Cutting a C₁₄H₁₄ hydrocarbon with one hexagon into fragments: lower bounds in the Hubbard model

The molecule is C₁₄H₁₄, with the SMILES C=CC(=C)C1=C(C=C)C(=C)C(=C)C=C1. Its 14 carbons, numbered in that order, have one π orbital each, and the 14 bonds are 1–2–3–4, 5–6–7–8, 9–10, 11–12, 13–14, 3–5, 5–14, 6–9, 9–11 and 11–13. The Hamiltonian is H = −t Σ hᵢⱼ + U Σ nᵢ↑nᵢ↓, where hᵢⱼ = Σσ (c†ᵢσ cⱼσ + h.c.) hops along a bond. Here t = 1 and U = 3, so energies are in units of t.

We bound E₀, the lowest energy of this finite lattice model with 14 π electrons, using interacting pieces of at most six atoms.

Bounds are rounded outwards (lower ones down, upper ones up, after a tiny safety margin that can shift even round values), unless marked “about”. Gaps and percentages come from the printed numbers.

From above, the best determinant found, which breaks spin symmetry with |n↑ − n↓| up to 0.81, gives −8.110 and a matrix-product state of bond dimension 200 gives E₀ ≤ −9.511, with a hopping energy of −14.9. For a lower bound, put xᵢ = nᵢ − 1 and qᵢ = xᵢ²/2. Since Σxᵢ = 0, the on-site terms equal 3Σqᵢ. If H is cut into pieces, E₀ is at least the sum of their lowest eigenvalues, each taken over all electron numbers N and spins S (Anderson's bound).

Start with the bonds. Each term is shared equally among those of the 14 pieces that contain it. Like pieces share a row.

piece | how many | N, S | energy ≥
−h₁₂ + 3q₁ + (3/2)q₂ | 2 | 2, 0 | −1.1697
−h₂₃ + (3/2)q₂ + q₃ | 4 | 2, 0 | −1.4704
−h₃₄ + q₃ + 3q₄ | 3 | 2, 0 | −1.2361
−h₃₅ + q₃ + q₅ | 4 | 2, 0 | −1.5616
−h₁₃,₁₄ + (3/2)(q₁₃ + q₁₄) | 1 | 2, 0 | −1.3861

So E₀ ≥ −2×1.1697 − 4×1.4704 − 3×1.2361 − 4×1.5616 − 1.3861 = −19.5618. The pieces' ground states disagree: ⟨q₃⟩ is 0.138 in {3, 4} but 0.189 in {3, 5} (the trial state has 0.148). Moving a little of a term to the piece where it contributes the higher energy raises the sum.

The next table tunes the shares, then adds a free-electron piece that spans the whole graph (its minimum is −Σ|one-electron levels|), and then lets overlapping pieces trade terms Sᵢ·Sⱼ, xᵢxⱼ and longer hops that cancel in the sum. A piece that lies inside a larger one is dropped. A linking piece is a bond that those rings miss, with its neighbours if that makes at most six.

pieces | how many | atoms in each | equal | tuned | free piece | trades | gap/hopping energy | seconds
bonds | 14 | 2 | −19.562 | −19.405 | −14.173 | −14.173 | 31% | 2.8
stars (an atom and its neighbours) | 9 | 3–4 | −11.799 | −10.468 | −10.468 | −10.446 | 6.3% | 3.6
connected triples | 19 | 3 | −13.515 | −12.235 | −11.794 | −11.731 | 15% | 6.1
hexagons with linking pieces | 6 | 4–6 | −11.510 | −10.209 | −10.209 | −10.111 | 4.0% | 15
connected sets of four | 30 | 4 | −13.585 | −10.428 | −10.428 | −10.272 | 5.1% | 26
bonds with all their neighbours | 9 | 4–6 | −11.758 | −10.161 | −10.161 | −9.981 | 3.2% | 37

For the bonds with all their neighbours, the three steps remove 71%, 0% and 8% of the equal shares' gap. Without the free piece, the tuned bonds do worse than simply dropping U, which gives about −17.31.

Here is a whole certificate on the bonds with all their neighbours, with the shares from the column “tuned” rounded. Two pieces are left with no terms. A piece's slack is its mean in the trial state less its bound.

piece | copies | N, S | energy ≥ | slack
−h₁₂ − 0.9h₂₃ − 0.7h₃₄ − 0.4h₃₅ + 3(q₁ + q₂) + 2.2q₃ + 2.1q₄ − 0.1q₅ | 1 | 5, 1/2 | −2.200 | 0.027
−0.1(h₂₃ + h₅₆ + h₅,₁₄) − 0.3(h₃₄ + h₃₅) + 0.8q₃ + 0.9q₄ + 0.7q₅ | 1 | tie, 5 to 7 electrons | −0.639 | 0.056
−0.3h₃₅ − 0.4h₅₆ − 0.9h₅,₁₄ − 0.6h₁₃,₁₄ + 2.4q₅ + 0.2q₆ + 0.6q₁₃ + 2.8q₁₄ | 1 | 5, 1/2 | −1.645 | 0.234
−0.2h₅₆ − 0.8h₆₇ − 0.1h₆₉ − h₇₈ + q₆ + 3(q₇ + q₈) | 1 | tie, 4 to 6 electrons | −1.630 | 0.088
−0.3h₅₆ − 0.2h₆₇ − 0.9h₆₉ − h₉,₁₀ − 0.5h₉,₁₁ + 1.8q₆ + 3q₉ + 2.9q₁₀ − 0.1q₁₁ | 1 | tie, 5 to 7 electrons | −2.043 | 0.151
0.1(q₉ + q₁₀) | 1 | 2, 0 or 2, 1 | −0.001 | 0.026
−0.5h₉,₁₁ − (h₁₁,₁₂ + h₁₁,₁₃) − 0.4h₁₃,₁₄ − 0.1q₉ + 3.1q₁₁ + 3q₁₂ + 2.4q₁₃ + 0.2q₁₄ | 1 | 5, 1/2 | −2.056 | 0.121

So E₀ ≥ −2.200 − 0.639 − 1.645 − 1.630 − 2.043 − 0.001 − 2.056 = −10.214. The slacks add up to 0.703, which is this certificate's gap, and 33% of that lies in the piece on {3, 5, 6, 13, 14}. The best entry in the table of all the cuts gives −9.981 ≤ E₀ ≤ −9.511.